Four electrons in a double well, in one dimension

Four electrons (ħ = m = 1) move in the continuum on the whole line, in the potential v(x) = −4.5 exp(−(x + 1.25)²) − 4 exp(−(x − 1.25)²). They have the softened Coulomb repulsion w(r) = 0.5/√(r² + 0.0625). E is the lowest singlet, and E′ the lowest triplet.

Bounds, including those on v, orbital energies and Onsager's cost, are rounded outwards (lower ones down, upper ones up). Gaps come from the printed numbers.

Cutting the line at ±10 with Neumann conditions can only lower E, and v ≥ −0.001 outside. With one, two, three or four electrons out there, their repulsion dropped and the rest bounded as below, the energy is at least −7.896 − 0.001 = −7.897, −5.900 − 2 × 0.001 = −5.902, −3.258 − 3 × 0.001 = −3.261 or −4 × 0.001 = −0.004. So a lower bound for |x| < 10 holds on the whole line, up to −7.897.

Inside the cuts, orbitals 1 to 4 have energies of at least −3.258, −2.819, −1.322, −0.577. Dropping w gives E ≥ −2 × 3.258 − 2 × 2.819 = −12.154.

Onsager: w is positive definite, so the four electrons with countercharges 1.2 and 1.2 at −1.25 and 1.25 have energy ≥ 0, self-terms included. In place of their repulsion, v gains 1.2w(|x + 1.25|) + 1.2w(|x − 1.25|), at a cost of ½(4 + 1.2² + 1.2²)w(0) + 1.44w(2.5) ≤ 7.167. The new levels inside the cuts give E ≥ −2 × 1.597 − 2 × 1.145 − 7.167 = −12.651, worse than dropping w.

A preliminary trial state gives E ≤ −9.21. Bazley's inequality w ≥ P[P(w + c)⁻¹P]⁻¹P − c holds for any projection P and shift c > 0. If P keeps the orbital products with energy under the cutoff −9.21 + 6c, all others stay at or above −9.21, and a finite matrix gives the bound. Projected singly, the pairs in the orbitals (1,1,2,2), even or odd under exchange, would trade means for harmonic means:
pair | number | ⟨w⟩ | 1/⟨1/(w + 0.05)⟩ − 0.05
(1,1) even | 1 | 0.981 | 0.671
(1,2) odd | 3 | 0.311 − 0.080 ≈ 0.231 | 0.210
(1,2) even | 1 | 0.311 + 0.080 ≈ 0.391 | 0.250
(2,2) even | 1 | 0.955 | 0.605
First order is about −12.154 + 0.981 + 3 × 0.231 + 0.391 + 0.955 ≈ −9.134. The cutoff −8.91 keeps eleven singlets and gives −9.624. The best trial state's main configurations in the first eight orbitals have these uncertified weights.
orbitals | energy | in that matrix's lowest state | in the best trial state
(1,1,2,2) | −2 × 3.258 − 2 × 2.819 = −12.154 | 0.9869 | 0.9681
(1,1,2,4) | −2 × 3.258 − 2.819 − 0.577 = −9.912 | 0.0046 | 0.0092
(1,2,2,3) | −3.258 − 2 × 2.819 − 1.322 = −10.218 | 0.0051 | 0.0035
(1,2,2,4) | −3.258 − 2 × 2.819 − 0.577 = −9.473 | 0.0007 | 0.0023
(2,2,3,3) | −2 × 2.819 − 2 × 1.322 = −8.282 | left out | 0.0018
(1,1,3,3) | −2 × 3.258 − 2 × 1.322 = −9.160 | 0.0003 | 0.0012
(1,1,2,3) | −2 × 3.258 − 2.819 − 1.322 = −10.657 | 0.0022 | 0.0011
all others | – | 0.0002 | 0.0128

Rayleigh–Ritz with walls at ±10 gives upper bounds, and gaps are relative to w's effect, 2.93.
c | cutoff | Neumann states | lower | upper | gap | time
0.05 | −8.91 | 11 | −9.63 | −9.17 | 16% | 50 ms
0.3 | −7.41 | 38 | −9.44 | −9.20 | 8.2% | 80 ms
0.5 | −6.21 | 102 | −9.38 | −9.21 | 5.8% | 0.11 s
0.7 | −5.01 | 266 | −9.35 | −9.22 | 4.4% | 0.19 s
1 | −3.21 | 699 | −9.308 | −9.228 | 2.7% | 0.48 s
At the fixed cutoff −5.01, c = 0.035 gives −9.44, c = 0.35 gives −9.38, c = 0.7 gives −9.35 and c = 0.77 gives only the omitted states' −5.01 − 6 × 0.77 = −9.63. Altogether −9.308 ≤ E ≤ −9.228.

The same method encloses the other state.
state | bound without w (inside the cuts) | main orbitals and weight | lower | upper | minus E
lowest triplet | −10.657 | (1,1,2,3), 87% | −8.056 | −7.966 | [1.172, 1.342]

Other repulsions give:
w | E | E′ − E
0.05/√(r² + 0.0625) | [−11.8539, −11.8514] | [1.4768, 1.4813]
0.125/√(r² + 0.0625) | [−11.415, −11.402] | [1.4393, 1.4618]
0.25/√(r² + 0.0625) | [−10.700, −10.664] | [1.352, 1.431]
0.75/√(r² + 0.0625) | [−8.00, −7.84] | [0.59, 1.24]